Entropy of the four-colouring problem on a two-dimensional net with coordination 3, 5 and 6

The infinite net has sites A, B and C in each cell (x,y). The bonds are A–A(0,1), A–B(−1,0), A–C, A–C(0,−1), B–C, B–C(0,−1), C–C(0,1) and their translates, where a bare letter means cell 0. Each site has one of the colours a, b, c, d, and δᵢⱼ is 1 for equal colours and 0 otherwise. The Boltzmann weight has a factor (1 − δᵢⱼ) for each bond. Z sums these weights on a box of N sites with free boundaries. Bound p = lim (ln Z)/N, the entropy per site.

Bounds are rounded outwards (lower ones down, upper ones up). Gaps and percentages come from the printed numbers.

Label sublattices by x + y mod 3, and give the states a, b, c, d independent probabilities (0, 0, 1, 0) on A₀ and C₁; (1, 0, 0, 0) on A₁ and C₂; (0, 1, 0, 0) on A₂ and C₀; (0, 0, 1/2, 1/2) on B₀; (1/2, 0, 0, 1/2) on B₁; (0, 1/2, 0, 1/2) on B₂, which breaks no exclusion. No state has an entropy above p, so p ≥ 0.2310.

Order the sites by y, then x, then letter, and write the weight as a product of one factor W per site, which depends on that site and on a few earlier ones, its shield. Summing over the last site turns its W into a number R(shield), and so on backwards, so each site multiplies Z by between min R and max R. Moving a positive factor from some sites in one W to their translates in another leaves p unchanged, and can make R more even. Each site is numbered 0, and its shield 1, 2, … is the first k of its list, but always includes those before the semicolon, with which it interacts.
A: B(−1,0), C(0,−1), A(0,−1); C(−1,0), C(1,−1), A(1,−1), A(−1,0), C(−2,0)
B: C(0,−1); A, C(1,−1), A(1,−1), C(−1,0), C(2,−1), A(2,−1), A(−1,0)
C: B, A, C(0,−1); C(−1,0), C(1,−1), A(1,−1), A(−1,0), C(2,−1)
Shield states are listed up to permuting the colours. States that break an exclusion within the shield cannot occur, and are left out.

With nothing moved, only the sites that interact with site 0 matter.
A: With the exclusion already obeyed on 2–3, W = (1 − δ₀₁)(1 − δ₀₂)(1 − δ₀₃), so R(aab) = R(aba) = 2, R(abc) = 1.
B: W = (1 − δ₀₁), and R = 3 always.
C: With the exclusion already obeyed on 1–3 and 2–3, W = (1 − δ₀₁)(1 − δ₀₂)(1 − δ₀₃), so R(aab) = 2, R(abc) = 1.
Hence 1 × 3 × 1 ≤ e^(3p) ≤ 2 × 3 × 2, and 0.366 ≤ p ≤ 0.829.

At k = 2, move factors from 1,2 of C to 0,2 of B.
A: With the exclusion already obeyed on 2–3, W = (1 − δ₀₁)(1 − δ₀₂)(1 − δ₀₃), so R(aab) = R(aba) = 2, R(abc) = 1.
B: With the exclusion already obeyed on 1–2, W = (1 − δ₀₁) · 2^δ₀₂, and R = 2 + 2 = 4 always.
C: With the exclusion already obeyed on 1–3 and 2–3, W = (1 − δ₀₁)(1 − δ₀₂)(1 − δ₀₃) · (1/2)^δ₁₂, and R = 2×1/2 = 1 always.
Hence 1 × 4 × 1 ≤ e^(3p) ≤ 2 × 4 × 1, and 0.462 ≤ p ≤ 0.694.

At k = 4, move factors from 1,2 of A to 0,3 of B; 1,3 of A to 0,4 of B and 1,2 of C to 0,2 of B.
A: With the exclusion already obeyed on 2–3 and 1–4, W = (1 − δ₀₁)(1 − δ₀₂)(1 − δ₀₃) · (1/2)^(δ₁₂ + δ₁₃), and R = 2×1/2 = 1 always.
B: With the exclusion already obeyed on 1–2 and 3–4, W = (1 − δ₀₁) · 2^(δ₀₂ + δ₀₃ + δ₀₄), so R(abab) = R(abba) = R(abcd) = 4 + 2 = 6, R(abac) = R(abca) = 2×2 + 1 = 5, R(abbc) = R(abcb) = 4 + 2 + 1 = 7.
C: With the exclusion already obeyed on 1–3 and 2–3, W = (1 − δ₀₁)(1 − δ₀₂)(1 − δ₀₃) · (1/2)^δ₁₂, and R = 2×1/2 = 1 always.
Hence 1 × 5 × 1 ≤ e^(3p) ≤ 1 × 7 × 1, and 0.536 ≤ p ≤ 0.649.

Next, arbitrary moved factors are optimized for each side separately, the lower one by a local search. The upper bound is then the Markov entropy decomposition, which replaces the entropy per site by that of a site given its shield. Gaps are relative to Δ ≈ 0.593, the midpoint of the best bounds.
k | shield states | p ≥ | p ≤ | gap/Δ | time
1 | 6 | 0.366 | 0.829 | 78% | 0.08 s
2 | 6 | 0.462 | 0.694 | 39% | 0.08 s
3 | 8 | 0.462 | 0.694 | 39% | 0.08 s
4 | 21 | 0.536 | 0.649 | 19% | 0.1 s
5 | 78 | 0.567 | 0.629 | 10% | 0.1 s
6 | 248 | 0.577 | 0.606 | 4.9% | 0.2 s
7 | 728 | 0.585 | 0.601 | 2.7% | 0.5 s
8 | 2,604 | 0.5892 | 0.5974 | 1.4% | 10 s

Adding A(1,−1) for A, C(2,−1) for B and A(1,−1) for C at k = 6 divides the gap by 2.1, while adding C(1,−1) for B at k = 3 doesn't change it to the digits shown. The Bethe approximation, 0.7150, lies 20% of Δ above the best upper bound. At k = 6, the upper bound is 0.829 with nothing moved, no better with one-site factors, 0.628 with pairs, 0.618 with triples and 0.606 with four-site factors, as with all factors.